Envelope bounds from Coulomb and oscillator tangents

(a) A particle in four dimensions has H = −∇² + V with V = ln(r + 4)/2 − 8/(r + 4) (ħ²/2m = 1). E(n, ℓ) is the level with n radial nodes and angular momentum ℓ. Enclose E(0, 4), E(1, 5) and E(2, 1).
(b) As in (a), with V = ln(r + 4) − 8/(r + 4).
(c) As in (a), with V = 8 ln(r + 4) − 8/(r + 4).

Bounds are rounded outwards (lower ones down, upper ones up). Percentage gaps come from the rounded numbers as printed.

(a) Here V′ = 1/(2(r + 4)) + 8/(r + 4)², and
  (r²V′)′ = r(r + 8)/(2(r + 4)²) + 64r/(r + 4)³ ≥ 0
  (V′/r)′ = −(r + 2)/(r²(r + 4)²) − 8(3r + 4)/(r²(r + 4)³) ≤ 0
So V is convex in −1/r and concave in r². It lies above each tangent A − Z/r, with levels A − Z²/(2n + 2ℓ + 3)², and below each tangent B + ω²r², with levels B + ω(4n + 2ℓ + 4).

E(0, 4). The best Coulomb contact solves r³V′ = 121/2, near r = 8.85. At r = 9, Z = r²V′ = 2349/338 and A = V + rV′ = 53/338 + (1/2) ln 13, so E ≥ 53/338 + (1/2) ln 13 − (2349/3718)² > 1.040. For the oscillator r³V′ = 72 near 9.69. At r = 10, ω² = V′/(2r) = 3/784 and B = V − rV′/2 = (1/2) ln 14 − 187/196, so E ≤ (1/2) ln 14 − 187/196 + 12√(3/784) < 1.108.

E(1, 5). The best Coulomb contact solves r³V′ = 225/2, near r = 12.3. At r = 12, Z = r²V′ = 9 and A = V + rV′ = 1/4 + (1/2) ln 16, so E ≥ 1/4 + (1/2) ln 16 − (3/5)² > 1.276. For the oscillator r³V′ = 162 near 14.9. At r = 15, ω² = V′/(2r) = 7/4332 and B = V − rV′/2 = (1/2) ln 19 − 1133/1444, so E ≤ (1/2) ln 19 − 1133/1444 + 18√(7/4332) < 1.412.

E(2, 1). The best Coulomb contact solves r³V′ = 81/2, near r = 7.20. At r = 7, Z = r²V′ = 1323/242 and A = V + rV′ = 13/242 + (1/2) ln 11, so E ≥ 13/242 + (1/2) ln 11 − (147/242)² > 0.883. For the oscillator r³V′ = 98 near 11.4. At r = 11, ω² = V′/(2r) = 31/9900 and B = V − rV′/2 = (1/2) ln 15 − 821/900, so E ≤ (1/2) ln 15 − 821/900 + 14√(31/9900) < 1.226.

The bounds, and their gap as a share of the state's kinetic energy, are
level | lower | upper | numerical (uncertified) | kinetic energy (uncertified) | gap
E(0, 4) | 1.040 | 1.108 | 1.0675 | 0.383 | 18%
E(1, 5) | 1.276 | 1.412 | 1.3320 | 0.366 | 37%
E(2, 1) | 0.883 | 1.226 | 1.0627 | 0.370 | 93%

(b) Here V′ = 1/(r + 4) + 8/(r + 4)², and
  (r²V′)′ = r(r + 8)/(r + 4)² + 64r/(r + 4)³ ≥ 0
  (V′/r)′ = −2(r + 2)/(r²(r + 4)²) − 8(3r + 4)/(r²(r + 4)³) ≤ 0
So V is convex in −1/r and concave in r².

E(0, 4). The best Coulomb contact solves r³V′ = 121/2, near r = 7.40. At r = 15/2, Z = r²V′ = 8775/1058 and A = V + rV′ = 217/529 + ln(23/2), so E ≥ 217/529 + ln(23/2) − (8775/11638)² > 2.284. For the oscillator r³V′ = 72 near 8.05. At r = 8, ω² = V′/(2r) = 5/576 and B = V − rV′/2 = ln 12 − 11/9, so E ≤ ln 12 − 11/9 + 12√(5/576) < 2.381.

E(1, 5). The best Coulomb contact solves r³V′ = 225/2, near r = 10.0. At r = 10, Z = r²V′ = 550/49 and A = V + rV′ = 27/49 + ln 14, so E ≥ 27/49 + ln 14 − (110/147)² > 2.630. For the oscillator r³V′ = 162 near 12.0. At r = 12, ω² = V′/(2r) = 1/256 and B = V − rV′/2 = ln 16 − 17/16, so E ≤ ln 16 − 17/16 + 18√(1/256) = 1/16 + ln 16 < 2.836.

E(2, 1). The best Coulomb contact solves r³V′ = 81/2, near r = 6.12. At r = 6, Z = r²V′ = 162/25 and A = V + rV′ = 7/25 + ln 10, so E ≥ 7/25 + ln 10 − (18/25)² = ln 10 − 149/625 > 2.064. For the oscillator r³V′ = 98 near 9.35. At r = 9, ω² = V′/(2r) = 7/1014 and B = V − rV′/2 = ln 13 − 397/338, so E ≤ ln 13 − 397/338 + 14√(7/1014) < 2.554.

The bounds, and their gap as a share of the state's kinetic energy, are
level | lower | upper | numerical (uncertified) | kinetic energy (uncertified) | gap
E(0, 4) | 2.284 | 2.381 | 2.3285 | 0.551 | 18%
E(1, 5) | 2.630 | 2.836 | 2.7253 | 0.556 | 37%
E(2, 1) | 2.064 | 2.554 | 2.3410 | 0.536 | 91%

(c) Here V′ = 8/(r + 4) + 8/(r + 4)², and
  (r²V′)′ = 8r(r + 8)/(r + 4)² + 64r/(r + 4)³ ≥ 0
  (V′/r)′ = −16(r + 2)/(r²(r + 4)²) − 8(3r + 4)/(r²(r + 4)³) ≤ 0
So V is convex in −1/r and concave in r².

E(0, 4). The best Coulomb contact solves r³V′ = 121/2, near r = 3.73. At r = 11/3, Z = r²V′ = 25168/1587 and A = V + rV′ = 1736/529 + 8 ln(23/3), so E ≥ 1736/529 + 8 ln(23/3) − (2288/1587)² > 17.49. For the oscillator r³V′ = 72 near 4.00. At r = 4, ω² = V′/(2r) = 9/64 and B = V − rV′/2 = 8 ln 8 − 13/4, so E ≤ 8 ln 8 − 13/4 + 12√(9/64) = 5/4 + 8 ln 8 < 17.89.

E(1, 5). The best Coulomb contact solves r³V′ = 225/2, near r = 4.81. At r = 5, Z = r²V′ = 2000/81 and A = V + rV′ = 328/81 + 8 ln 9, so E ≥ 328/81 + 8 ln 9 − (400/243)² > 18.91. For the oscillator r³V′ = 162 near 5.61. At r = 6, ω² = V′/(2r) = 11/150 and B = V − rV′/2 = 8 ln 10 − 86/25, so E ≤ 8 ln 10 − 86/25 + 18√(11/150) < 19.86.

E(2, 1). The best Coulomb contact solves r³V′ = 81/2, near r = 3.17. At r = 3, Z = r²V′ = 576/49 and A = V + rV′ = 136/49 + 8 ln 7, so E ≥ 136/49 + 8 ln 7 − (64/49)² > 16.63. For the oscillator r³V′ = 98 near 4.54. At r = 5, ω² = V′/(2r) = 8/81 and B = V − rV′/2 = 8 ln 9 − 272/81, so E ≤ 8 ln 9 − 272/81 + 14√(8/81) < 18.62.

The bounds, and their gap as a share of the state's kinetic energy, are
level | lower | upper | numerical (uncertified) | kinetic energy (uncertified) | gap
E(0, 4) | 17.49 | 17.89 | 17.724 | 2.21 | 18%
E(1, 5) | 18.91 | 19.86 | 19.461 | 2.49 | 38%
E(2, 1) | 16.63 | 18.62 | 17.947 | 2.21 | 90%